Bounds on ground-state correlations in the t–J model on a chain with four-rings and three sites per cell at n = 2/3

Spin-½ electrons move on an infinite one-dimensional lattice with sites A, B and C in each cell, and the operators c are projected so that no site is doubly occupied. Each cell's bonds, with the far end's cell offset in brackets, are of three types:
  α: A–B, A–B(1)
  β: A–C
  γ: A–C(1), C–A(1)
Coordination numbers are 5 for A, 2 for B, and 3 for C.

  H = Σ_bonds [−t T_ij + J(S_i·S_j − (1/4) n_i n_j)],

with T_ij = Σ_σ (c†_iσ c_jσ + h.c.), n_i = n_i↑ + n_i↓ and S_i the spin at i. Here t = 1 and J = 0.3. There are n = 2/3 electrons per site, or 2 per cell, and e is the ground-state energy per site. What can be proved about ⟨S(A0)·S(B0)⟩ and ⟨n(A0)⟩ and about other local means, in any ground state averaged over the translations and point symmetries of H? Sites are named by position, so B1 is site B of cell 1.

Bounds and proved ranges are rounded outwards (lower ends down, upper ends up). Percentages and ratios come from the printed numbers.

Averaging also over spin rotations changes none of the means bounded here. The state's expectation values (moments) have the given density, and obey four more kinds of constraint. Minimizing and maximizing a mean over all symmetric moments that do so is a semidefinite program, whose dual certifies the range.

Positivity: ⟨O†O⟩ ≥ 0 for every O on one bond, and for all linear combinations of the following. Operators are taken from windows: those of radius 0 to 4, counted in bonds, around the site A0 hold 1, 6, 10, 18 and 22 sites. The largest supplies c_i. That of radius 1 supplies S_i; n_i; c†_i c_j; c_i c_j; ñ_i c_j; S_i c_j; S_i S_j; ñ_i c_l. Here a pair i, j is a bond; l is two bonds from i; ñ_i = n_i − 2/3. Adjoints and all spin components are included. Positivity is also imposed for all O on the sites A0 C0 A1 B1 C1. These involve 739 moments and give e ≥ −0.8341.

Energy: a ground state lies below every trial state. Uncorrelated sites, filled at random, have energy −1/18. A Fermi sea with one fixed spin direction on each site (a net spin of 0.33 per site) gives e ≤ −0.6623. Matrix-product states of bond dimension 16, 40 and 100 give e ≤ −0.7730, −0.7796 and −0.7812. So the moments' energy is held below −0.7812.

Stationarity: ⟨[H, O]⟩ = 0 for every number-conserving O. A search among O of low degree gave nine independent equations with no new moments, raising the bound to −0.8338. Examples follow. We write S_ij = ½ c†_i σ c_j + h.c. (σ being the Pauli matrices).
O = Σ_σ c†_iσ c_jσ − h.c., with i = C0, j = A0, gives after merging equivalent terms
  −2⟨n(A0)⟩ + 2⟨n(C0)⟩ + 2⟨T(B0,C0)⟩ − 2⟨T(A0,A1)⟩ + 2⟨T(C0,C1)⟩ − ⟨n(A0) T(B0,C0)⟩ + 0.15⟨n(B0) T(A0,C0)⟩ + 4⟨S(A0)·S(B0,C0)⟩ − 0.6⟨S(B0)·S(A0,C0)⟩ + ⟨n(C0) T(A0,A1)⟩ − 0.15⟨n(A1) T(A0,C0)⟩ − 4⟨S(C0)·S(A0,A1)⟩ + 0.6⟨S(A1)·S(A0,C0)⟩ − ⟨n(A0) T(C0,C1)⟩ + 0.15⟨n(C1) T(A0,C0)⟩ + 4⟨S(A0)·S(C0,C1)⟩ − 0.6⟨S(C1)·S(A0,C0)⟩ = 0.
Without stationarity, the moments found at the lowest and highest ⟨S(A0)·S(B0)⟩ make it −0.32 and −0.01.
O = Σ_σ c†_iσ c_jσ − h.c., with i = B1, j = A1, gives after merging equivalent terms
  −2⟨n(A1)⟩ + 2⟨n(B1)⟩ + 2⟨T(B1,C1)⟩ + ⟨T(B1,B2)⟩ + ⟨T(B1,C2)⟩ − ⟨T(A0,A1)⟩ − 0.5⟨n(A1) T(B1,C1)⟩ + 0.075⟨n(C1) T(A1,B1)⟩ + 2⟨S(A1)·S(B1,C1)⟩ − 0.3⟨S(C1)·S(A1,B1)⟩ − 0.5⟨n(A1) T(B1,B2)⟩ + 0.075⟨n(B1) T(A1,B2)⟩ + 2⟨S(A1)·S(B1,B2)⟩ − 0.3⟨S(B1)·S(A1,B2)⟩ − 0.5⟨n(A1) T(B1,C2)⟩ + 0.075⟨n(C2) T(A1,B1)⟩ + 2⟨S(A1)·S(B1,C2)⟩ − 0.3⟨S(C2)·S(A1,B1)⟩ − 0.075⟨n(A0) T(A1,B1)⟩ + 0.5⟨n(B1) T(A0,A1)⟩ + 0.3⟨S(A0)·S(A1,B1)⟩ − 2⟨S(B1)·S(A0,A1)⟩ + 0.075⟨n(C0) T(A1,B1)⟩ − 0.5⟨n(A1) T(C0,B1)⟩ − 0.3⟨S(C0)·S(A1,B1)⟩ + 2⟨S(A1)·S(C0,B1)⟩ = 0.
Without stationarity, the moments found at the lowest and highest ⟨S(A0)·S(B0)⟩ make it −0.20 and −0.11.

Stability: the state is a ground state of H − μN for some chemical potential μ, so ⟨O†[H − μN, O]⟩ ≥ 0. This is imposed for linear combinations of one-site operators from the window of radius 1. Since μ is unknown, they have to conserve N. For Hermitian O it is the sum rule ⟨[O, [H, O]]⟩ ≥ 0:
  O = n(A0) gives 2⟨T(A0,B0)⟩ + ⟨T(A0,C0)⟩ + 2⟨T(A0,C1)⟩ ≥ 0;
  O = Sᶻ(A0) gives 0.5⟨T(A0,B0)⟩ − 0.4⟨S(A0)·S(B0)⟩ + 0.25⟨T(A0,C0)⟩ − 0.2⟨S(A0)·S(C0)⟩ + 0.5⟨T(A0,C1)⟩ − 0.4⟨S(A0)·S(C1)⟩ ≥ 0.

The table has the proved ranges as constraints are added, and then as some are weakened again.
constraints | ⟨S(A0)·S(B0)⟩ | ⟨n(A0)⟩ | seconds
single bonds and energy | −0.679 to 0.209 | 0.111 to 0.944 | 0.1
positivity and energy | −0.286 to 0.096 | 0.373 to 0.744 | 3
+ stationarity | −0.276 to 0.091 | 0.421 to 0.697 | 3
+ stability | −0.276 to 0.091 | 0.421 to 0.697 | 4
all four, with the mean-field ceiling −0.6623 | −0.353 to 0.143 | 0.310 to 0.791 | 3
no energy ceiling | −0.432 to 0.198 | 0.210 to 1.000 | 3
no energy ceiling and no stability | −0.432 to 0.213 | 0.205 to 1.000 | 3
For ⟨S(A0)·S(B0)⟩, stationarity narrows the range by 3.9%. With no ceiling it is 1.7 times as wide. For ⟨n(A0)⟩, stationarity narrows the range by 26%. With no ceiling it is 2.9 times as wide.

With all constraints, the proved ranges are these, beside uncertified values.
mean | bonds apart | proved range | best trial state | mean field
⟨n(A0)⟩ | 0 | 0.421 to 0.697 | 0.543 | 0.500
⟨n(C0)⟩ | 0 | 0.445 to 0.908 | 0.723 | 0.743
⟨n(B0)⟩ | 0 | 0.494 to 0.941 | 0.734 | 0.757
⟨T(A0,C1)⟩ | 1 | 0.191 to 0.668 | 0.402 | 0.452
⟨T(A0,C0)⟩ | 1 | −0.016 to 0.723 | 0.377 | 0.208
⟨T(A0,B0)⟩ | 1 | 0.177 to 0.666 | 0.472 | 0.438
⟨T(C0,C2)⟩ | 2 | −0.675 to 0.712 | 0.034 | −0.147
⟨T(B0,C0)⟩ | 2 | −0.356 to 0.490 | 0.169 | −0.220
⟨S(A0)·S(B0)⟩ | 1 | −0.276 to 0.091 | −0.069 | 0.083
⟨S(A0)·S(C1)⟩ | 1 | −0.261 to 0.095 | −0.046 | 0.080
⟨S(A0)·S(C0)⟩ | 1 | −0.314 to 0.119 | −0.059 | 0.090
⟨S(B0)·S(C1)⟩ | 2 | −0.520 to 0.250 | −0.037 | 0.140
⟨S(B0)·S(C0)⟩ | 2 | −0.342 to 0.135 | −0.206 | 0.138
⟨n(A0) n(B0)⟩ | 1 | 0.186 to 0.579 | 0.347 | 0.331
⟨n(A0) n(C1)⟩ | 1 | 0.170 to 0.537 | 0.353 | 0.320
⟨n(A0) n(C0)⟩ | 1 | 0.169 to 0.568 | 0.360 | 0.361

The sign of the spin correlation is left open for ⟨S(A0)·S(B0)⟩, ⟨S(A0)·S(C1)⟩, ⟨S(A0)·S(C0)⟩, ⟨S(B0)·S(C1)⟩ and ⟨S(B0)·S(C0)⟩. The ranges exclude the mean-field value of ⟨S(B0)·S(C0)⟩. The energy itself is known to 7.2% of the 0.7256 gained over the uncorrelated sites: −0.8338 ≤ e ≤ −0.7812.